N-representability conditions beyond T1 and T2: 7 electrons in 7 orbitals of CoC at 2.50 Å

CoC, with its nuclei 2.50 Å apart along z. We keep 7 electrons in 7 localized ROHF/def2-SVP orbitals of the quartet, and freeze the other 26. Filled in the mean field: 1 = σ(Co–C), 2 = dπ(Co). Half filled: 3 = dz²(Co), 4 = p(C), 5 = dx²−y²(Co). Empty: 6 = p′(C), 7 = σ*(Co–C).

H = Σ h_pq E_pq + ½ Σ (pq|rs)(E_pq E_rs − δ_qr E_ps), where E_pq = a_p†a_q + b_p†b_q, and a and b annihilate up and down electrons. Our bounds are for this finite model, defined by these rounded integrals, with h_pq = h_qp, (pq|rs) = (qp|rs) = (rs|pq) and all others zero. All energies are in millihartree.
h11 = −2294, h22 = −3748, h33 = −3708, h44 = −1966, h55 = −3689, h66 = −1986, h77 = −2039, h13 = −133, h17 = −5, h24 = 5, h26 = 93, h35 = 4, h37 = −237
(11|11) = 434, (11|22) = 293, (11|33) = 293, (11|44) = 414, (11|55) = 286, (11|66) = 428, (11|77) = 309, (22|22) = 902, (22|33) = 851, (22|44) = 209, (22|55) = 846, (22|66) = 210, (22|77) = 335, (33|33) = 895, (33|44) = 209, (33|55) = 833, (33|66) = 209, (33|77) = 335, (44|44) = 551, (44|55) = 205, (44|66) = 520, (44|77) = 289, (55|55) = 928, (55|66) = 204, (55|77) = 334, (66|66) = 609, (66|77) = 298, (77|77) = 285
(12|12) = 4, (13|13) = 5, (14|14) = 27, (15|15) = 2, (16|16) = 26, (17|17) = 89, (23|23) = 24, (25|25) = 35, (26|26) = 3, (27|27) = 6, (35|35) = 40, (37|37) = 16, (46|46) = 29, (47|47) = 11, (57|57) = 6, (67|67) = 11
(11|13) = 12, (11|17) = −103, (11|26) = 7, (11|37) = 9, (22|13) = 29, (22|17) = 61, (22|24) = −2, (22|26) = −41, (22|35) = −2, (22|37) = 76, (33|13) = 32, (33|17) = 61, (33|24) = −2, (33|26) = −38, (33|37) = 81, (44|13) = 7, (44|17) = −138, (44|24) = 1, (44|26) = 14, (44|37) = 3, (55|13) = 25, (55|17) = 64, (55|24) = −2, (55|26) = −38, (55|37) = 70, (66|13) = 7, (66|17) = −149, (66|24) = 1, (66|26) = 17, (66|37) = 3, (77|13) = 7, (77|17) = −31, (77|26) = −3, (77|37) = 13
(12|16) = 4, (12|23) = 2, (12|27) = 4, (12|67) = −1, (13|17) = −2, (13|26) = −1, (13|37) = 7, (14|25) = 1, (14|34) = −1, (14|47) = −14, (15|57) = 3, (16|36) = −1, (16|67) = −16, (17|26) = −10, (17|37) = 4, (23|25) = 1, (23|27) = 4, (23|36) = −1, (23|45) = −1, (24|35) = 1, (24|46) = 1, (25|34) = −1, (25|56) = −2, (26|37) = −5, (35|57) = 3

We want a narrow window on the energy E of the lowest quartet. What should we reach for if even the three-index conditions T1 and T2 aren't enough? The variational 2-RDM (two-electron reduced density matrix) lower bound, or bootstrap, is a semidefinite program. Its unknowns are the one- and two-body moments (expectation values), and it minimizes ⟨H⟩ under conditions that the true state meets. The moments that it finds, the minimizer, need not be those of any state. They can be taken real, and averaged over spin rotations and the changes of orbitals' signs that leave H unchanged. For an open shell, averaging over rotations makes the program smaller but the bound weaker. We start with the sum rules ⟨N⟩ = 7, ⟨E_pq N⟩ = 7⟨E_pq⟩ and ⟨S²⟩ = 15/4, and with ⟨O†O⟩ ≥ 0 for every O that removes two electrons (the P condition), adds two (Q) or moves one (G). Once we have added the three-index conditions, we set a target for the gap. At each step we try several further conditions, and keep the cheapest that meets the target, or else the cheapest that gains at least three quarters as much as the best.

For orbital 1, say, n1 = E11, m1 = 2 − n1, q1 = n1 − 1, S1 is its spin, and z1, s1 and d1 project on zero, single and double occupation. A configuration lists the number of electrons in each orbital. The upper bound comes from a trial state, here the lowest quartet eigenvector, at −12060.154. Its main configurations, with their weights rounded down, are 2211100 90.1%, 0211102 3.9%, 1211101 3.9%, 1111111 0.77%, 2111110 0.57%, 0211120 0.30%. Numbers are computed in floating point unless they are called proved. Proved bounds are rounded outwards. Unproved energies and gains can be off by 1 in their last digit, as we round them so that they add up. Working uses the printed numbers, an expectation value given without working uses the unrounded moments, and a 0 may be a small number rounded.

P, Q and G give −12108.316, which leaves a gap of 48.162. We show a few of the moments, rounded, in units of 10⁻³. We mostly pick ones that differ a lot from the trial state's, or that a test below depends on.
moment | meaning | trial state | minimizer
m2 | holes in dπ(Co) | 16 | 466
n6 | electrons in p′(C) | 21 | 602
m2q3 | holes in dπ(Co) times excess electrons in dz²(Co) | 2 | 195
m2q5 | holes in dπ(Co) times excess electrons in dx²−y²(Co) | 0 | 79
q3n6 | excess electrons in dz²(Co) times electrons in p′(C) | 2 | 197
E62 | an electron from dπ(Co) to p′(C) | 96 | 161
E71 | an electron from σ(Co–C) to σ*(Co–C) | 103 | 308
Against the trial state, the minimizer changes the terms of H that move no electrons by +40.70. Among the others, it saves most on moving an electron from σ(Co–C) to σ*(Co–C) (−69.85).

Erdahl's T1 condition is ⟨O†O + OO†⟩ ≥ 0 for any sum O of products of three annihilators. The three-body terms cancel. T2 is like T1, but for products of a creator followed by two annihilators. The negative eigenvalues of the whole T1 matrix, over spin orbitals, add up to −1705 in those units, with most weight on products of the orbitals 167 (12%), 256 (9%), 157 (8%) and 147 (5%). Those of T2 add up to −6116, led by 2†17 (3%), 1†17 (3%), 7†17 (3%) and 3†17 (3%).

To find the numbered tests, we scan thousands of simple inequalities at the minimizer, and pick a few that it breaks, favouring short ones with a large estimated gain.

(1) An odd number of electrons in dπ(Co) and p′(C) leaves a net spin. With Y = m2 − 2 q3 + n6 − 1 and T = S2 + S6, Y + 2Tz is odd, so its square is at least 1, and averaging over rotations gives 3Y² + 4T² ≥ 3.
⟨Y²⟩ = ⟨5 − m2 + 4 q3 − n6 + 2 z2 − 4 s3 + 2 d6 − 4 m2q3 + 2 m2n6 − 4 q3n6⟩ = 5000 − 466 + 4(102) − 602 + 2(3) − 4(895) + 2(3) − 4(195) + 2(519) − 4(197) = 242
⟨T²⟩ = ⟨¾ s2 + ¾ s6 + 2 S2·S6⟩ = ¾(459) + ¾(595) + 2(−260) = 270.5
⟨3Y² + 4T² − 3⟩ = 3(242) + 4(270.5) − 3000 = −1192, which is impossible. The trial state gives 43.

(2) X = m2 − q3 − q5, or 4 less the electrons in dπ(Co), dz²(Co) and dx²−y²(Co), takes integer values, so X² ≥ X.
⟨X⟩ = ⟨m2 − q3 − q5⟩ = 466 − 102 − 21 = 343
⟨X²⟩ = ⟨2 + m2 + 2 z2 − s3 − s5 − 2 m2q3 − 2 m2q5 + 2 q3q5⟩ = 2000 + 466 + 2(3) − 895 − 979 − 2(195) − 2(79) + 2(45) = 140
⟨½X(X − 1)⟩ = ½(140) − ½(343) = −101.5, which is impossible. The trial state gives 0.7.

T2′ extends T2 by letting each of its two squares add its own single annihilators, on any of the same orbitals, to O.
Adding all of T1, which costs 6958, leaves 41.566. Adding all of T2′ as well, which costs 74781, leaves 36.605.

Step 1. Together they give −12096.759, which leaves a gap of 36.605. We set a target of 1.5.
moment | meaning | trial state | minimizer
m2 | holes in dπ(Co) | 16 | 605
n6 | electrons in p′(C) | 21 | 630
m2q3 | holes in dπ(Co) times excess electrons in dz²(Co) | 2 | 335
m2q5 | holes in dπ(Co) times excess electrons in dx²−y²(Co) | 0 | 19
E71 | an electron from σ(Co–C) to σ*(Co–C) | 103 | 324
Against the trial state, the minimizer changes the terms of H that move no electrons by +33.13. Among the others, it saves most on moving an electron from σ(Co–C) to σ*(Co–C) (−67.71).

(3) X = m2 − q3 − q5, or 4 less the electrons in dπ(Co), dz²(Co) and dx²−y²(Co), takes integer values, so X² ≥ X.
⟨X⟩ = ⟨m2 − q3 − q5⟩ = 605 − 230 − 10 = 365
⟨X²⟩ = ⟨2 + m2 + 2 z2 − s3 − s5 − 2 m2q3 − 2 m2q5 + 2 q3q5⟩ = 2000 + 605 + 2(1) − 768 − 990 − 2(335) − 2(19) + 2(5) = 151
⟨½X(X − 1)⟩ = ½(151) − ½(365) = −107, which is impossible. The trial state gives 0.7.

(4) Let F be the part of H on dπ(Co), dz²(Co) and σ*(Co–C), with the mean field of electrons outside (2 in orbital 1, 1 in orbital 4, 1 in orbital 5), which makes h22 = −2128.5, h33 = −2105, h77 = −895.5, h23 = 0, h27 = 0 and h37 = −145.5.
Diagonalizing it for each number of electrons and spin that can occur there, and rounding down to eighths, shows that F is at least: (0, 0) 0, (1, ½) −2128.5, (2, 0) −3369.5, (2, 1) −3414.125, (3, ½) −3782.25, (3, 3/2) −3654, (4, 0) −3700.875, (4, 1) −3694.5, (5, ½) −3327.375, (6, 0) −2184.
With X = n2 + n3 + n7 − 3 and T = S2 + S3 + S7, it follows that F ≥ L = −3815.25 − 140 X + 174 X² + 43 T². This is a subsystem constraint.
As plain numbers, the minimizer has ⟨F⟩ = −3726.76, ⟨X⟩ = −0.0696, ⟨X²⟩ = 0.317 and ⟨T²⟩ = 1.5068, so ⟨F − L⟩ = −3726.76 + 3815.25 + 140(−0.0696) − 174(0.317) − 43(1.5068) ≈ −41.2, which is impossible. The trial state gives 3.06.

We can ask that a few orbitals have a positive reduced density matrix, with only the electron numbers and spins that the other orbitals can complete. Its higher moments are new unknowns, shared with any other condition on those orbitals. Three-positivity is ⟨O†O⟩ ≥ 0 for every O with terms of degree one and three, with the three-body moments as new unknowns.
A condition's cost is its number of Lagrange multipliers: one for an equation or inequality, and r(r + 1)/2 for each spin block with r rows, which makes 3724 for P, Q and G. Its least eigenvalue is that of its matrix at the current minimizer, in the moments' units, with a row for each distinct product of operators. Its gain is the rise in the bound when we add it and solve again. A density matrix has a row for each allowed state. Higher moments are chosen to make the least eigenvalue as large as possible, even where kept conditions share them.
To search for good orbitals for a type and size of condition, we find its least eigenvalue on up to 20 sets, and try those where it is lowest. Other candidates may just take the orbitals of a numbered test.
condition | cost | least eigenvalue | gain
(4) alone | 1 | – | 5.959
(3) for every choice of orbitals | 35 | – | 22.582
density matrix of {2,3,5} | 103 | −3.7 | 22.814
density matrix of {1,2,4,6} | 813 | −1.3 | 9.990
density matrix of {2,3,5,6} | 813 | −1.2 | 27.272
density matrix of {2,4,6,7} | 813 | −1.3 | 9.516
three-positivity on {1,2,4,6} | 5732 | −8.8 | 4.324
three-positivity on {1,2,3,5,6} | 21330 | −7.0 | 5.498
three-positivity on {1,2,3,6,7} | 21330 | −6.9 | 4.035
We keep (3) for every choice of orbitals, and the gap falls to 14.023.

Step 2. The unit is now 10⁻⁴.
moment | meaning | trial state | minimizer
m2 | holes in dπ(Co) | 163 | 4297
n6 | electrons in p′(C) | 215 | 4987
s3 | dz²(Co) singly occupied | 9970 | 7542
q4n6 | excess electrons in p(C) times electrons in p′(C) | 0 | −3216
E71 | an electron from σ(Co–C) to σ*(Co–C) | 1030 | 2022

(5) X = q4 + n6, the electrons in p(C) and p′(C) less 1, takes integer values, so X² ≥ X.
⟨X⟩ = ⟨q4 + n6⟩ = −2830 + 4987 = 2157
⟨X²⟩ = ⟨1 + n6 − s4 + 2 d6 + 2 q4n6⟩ = 10000 + 4987 − 7099 + 2(24) + 2(−3216) = 1504
⟨½X(X − 1)⟩ = ½(1504) − ½(2157) = −326.5, which is impossible. The trial state gives 31.

(6) The spin of dx²−y²(Co) can couple to dz²(Co) only while that holds one electron, and S3·S5 is −¾ in a singlet and ¼ in a triplet. So S3·S5 ≤ ¼ s3.
⟨¼ s3 − S3·S5⟩ = ¼(7542) − 1915 = −29.5, which is impossible. The trial state gives 4.3.

The Brillouin conditions are ⟨[H, E_pq]⟩ = 0, which holds in any eigenstate.
condition | cost | least eigenvalue | gain
density matrix of {4,6} | 15 | −41 | 0.449
Brillouin conditions | 21 | – | 3.209
(6) for every choice of orbitals | 42 | – | 0.094
density matrix of {2,3,7} | 103 | −15 | 2.011
density matrix of {1,2,3,6} | 813 | −11 | 2.583
density matrix of {1,2,4,6} | 813 | −6.6 | 2.885
density matrix of {2,3,5,6} | 813 | −4.6 | 4.690
density matrix of {2,4,6,7} | 813 | −11 | 2.590
three-positivity on {1,4,6,7} | 5732 | −53 | 2.016
three-positivity on {1,2,4,6,7} | 21330 | −61 | 5.267
three-positivity on {1,3,4,6,7} | 21330 | −68 | 3.977
We keep the density matrix of {2,3,5,6}, and the gap falls to 9.333.

Step 3.
moment | meaning | trial state | minimizer
m2 | holes in dπ(Co) | 163 | 2656
n6 | electrons in p′(C) | 215 | 4022
q4n6 | excess electrons in p(C) times electrons in p′(C) | 0 | −2518
q5n6 | excess electrons in dx²−y²(Co) times electrons in p′(C) | 0 | 3
E71 | an electron from σ(Co–C) to σ*(Co–C) | 1030 | 1708

(7) X = q4 + n6 − 2 q5 takes integer values, so X² ≥ X.
⟨X⟩ = ⟨q4 + n6 − 2 q5⟩ = −1997 + 4022 − 2(10) = 2005
⟨X²⟩ = ⟨5 + n6 − s4 − 4 s5 + 2 d6 − 4 q4q5 + 2 q4n6 − 4 q5n6⟩ = 50000 + 4022 − 7966 − 4(9990) + 2(30) − 4(0) + 2(−2518) − 4(3) = 1108
⟨½X(X − 1)⟩ = ½(1108) − ½(2005) = −448.5, which is impossible. The trial state gives 31.

condition | cost | least eigenvalue | gain
density matrix of {1,4,6} | 103 | −19 | 1.760
(7) for every choice of orbitals | 105 | – | 0.424
density matrix of {1,3,4,6} | 813 | −6.0 | 1.812
density matrix of {1,4,5,6} | 813 | −6.0 | 1.761
density matrix of {1,4,6,7} | 813 | −6.0 | 5.850
three-positivity on {1,3,4,7} | 5732 | −53 | 1.186
three-positivity on {1,2,3,4,7} | 21330 | −54 | 2.708
three-positivity on {1,2,4,6,7} | 21330 | −59 | 3.983
We keep the density matrix of {1,4,6,7}, and the gap falls to 3.483.

Step 4.
moment | meaning | trial state | minimizer
n6 | electrons in p′(C) | 215 | 1955
q4 | excess electrons in p(C) | 0 | −1304
s4 | p(C) singly occupied | 10000 | 8682
E71 | an electron from σ(Co–C) to σ*(Co–C) | 1030 | 1382
E73 | an electron from dz²(Co) to σ*(Co–C) | −217 | −500
Against the trial state, the minimizer changes the terms of H that move no electrons by +19.86. Among the others, it saves most on moving an electron from σ(Co–C) to σ*(Co–C) (−12.41), then an electron from dz²(Co) to σ*(Co–C) (−6.65).

condition | cost | least eigenvalue | gain
density matrix of {2,3,7} | 103 | −6.0 | 1.084
density matrix of {2,3,4,7} | 813 | −1.9 | 1.092
density matrix of {2,3,5,7} | 813 | −1.9 | 1.606
density matrix of {2,4,6,7} | 813 | −1.9 | 0.317
three-positivity on {1,3,4,7} | 5732 | −18 | 0.376
three-positivity on {1,2,3,4,7} | 21330 | −19 | 0.725
three-positivity on {1,2,4,6,7} | 21330 | −15 | 0.526
three-positivity on {1,3,5,6,7} | 21330 | −12 | 0.254
We keep the density matrix of {2,3,5,7}, and the gap falls to 1.877.

We stop here, at our limit of four steps.

These four additions cost 2474, and fall short of the target. Leaving out each addition in turn would lose 0.000, 1.729, 4.536 and 1.606. With our additions but without T2′, the gap would be 5.039.

For the member of the multiplet with Sz = S, which S₊ annihilates, instead of the average over rotations, P, Q and G alone would cost 10675 and leave an energy gap of 33.022.

For the conditions that we kept, the Lagrange multipliers write H as a constant plus terms with nonnegative expectation values (a sum-of-squares certificate, too long to print). Rounding them and the trial state, checking in exact arithmetic and rounding the result outwards proves −12062.031 ≤ E ≤ −12060.153.
Evaluating the certificate in the trial state shows where the remaining gap is, rounded so as to add up: 0.068 in P, 0.061 in Q, 0.323 in G, 0.022 in all of T1, 0.868 in all of T2′, 0.117 in the density matrix of {2,3,5,6}, 0.255 in the density matrix of {1,4,6,7} and 0.163 in the density matrix of {2,3,5,7}. The other condition has under 0.001.